Particular solutions in a convex quadrilateral

The vertices are A(0, 0), B(6, 1), C(3, 2) and D(1, 1), anticlockwise. Enclose the lowest eigenvalues of the continuum −∇² with hard walls.

Bounds are rounded outwards (lower ones down, upper ones up), and the relative error ε is rounded up.

In polar coordinates about a corner, with θ = 0 on the next side and continuous across the polygon, write [ν] = J_ν(2.65r) sin νθ. If ν is a multiple of 180°/angle, this vanishes on both adjacent sides. The sum u of the terms below solves −∇²u = 2.65²u exactly, and is fitted to be small on the walls. Every fit starts from an accurate finite-element estimate of the level.

corner | angle | terms | r, θ at (3, 1.2) | value there
A | 35.54° | none | 3.231, 12.3° | 0
B | 27.90° | 0.01[6.452] | 3.007, 14.6° | 0.0035
C | 135° | 1.92[4/3] + 0.27[8/3] + 0.7[4] | 0.8000, 63.4° | 1.0115
D | 161.57° | 0.16[1.114] − 0.03[2.228] + 0.02[3.342] | 2.010, 140.7° | −0.0137

side | u at its midpoint, corner by corner | proved bound on its size along the side
AB | 0.058 − 0.034 = 0.024 | 0.026
BC | 0.0117 | 0.014
CD | −0.0005 | 0.0025
DA | 0.0004 − 0.0109 = −0.0105 | 0.012

On the disc of radius 0.65 about (3, 1.2), the angular mean of u is 1.001 J₀(2.65r), whose square integrates to 1.001²π×0.65²(J₀² + J₁²), with J₀ = 0.385 and J₁ = 0.579 at the rim. So ‖u‖ ≥ 0.801. Then ε = (wall maximum)√area/‖u‖ ≤ 0.026√5/0.801 ≤ 0.073, and Moler–Payne puts a level between 2.65²/(1 ± ε), in [6.54, 7.58]. It is λ₁, since finite elements prove λ₂ ≥ 10.7. Longer sums, with the wavenumber refitted, give:

terms | relative error ε | lower | upper | time
16 | 0.012 | 6.96 | 7.14 | 0.3 s
24 | 0.0022 | 7.030 | 7.062 | 0.4 s
32 | 0.00011 | 7.0453 | 7.0470 | 0.5 s
40 | 4.5×10⁻⁵ | 7.04582 | 7.04646 | 0.6 s
48 | 2.1×10⁻⁵ | 7.04598 | 7.04629 | 0.7 s

With one corner left out and all 32 terms placed at the others, ε is 0.12 without C (ν = 4/3), 0.011 without D (ν = 1.114), 0.00012 without B (ν = 6.452) and 5.9×10⁻⁵ without A (ν = 5.065).

Higher levels are enclosed in the same way, and numbered by finite-element bounds on their neighbours.

level | the one before ≤ | the next ≥ | ε, 48 terms | enclosure
2 | 7.05 | 14.4 | 2.5×10⁻⁵ | 10.86271 to 10.86326
3 | 10.9 | 18.4 | 0.00035 | 14.616 to 14.627
4 | 14.7 | 23.1 | 0.0032 | 18.69 to 18.82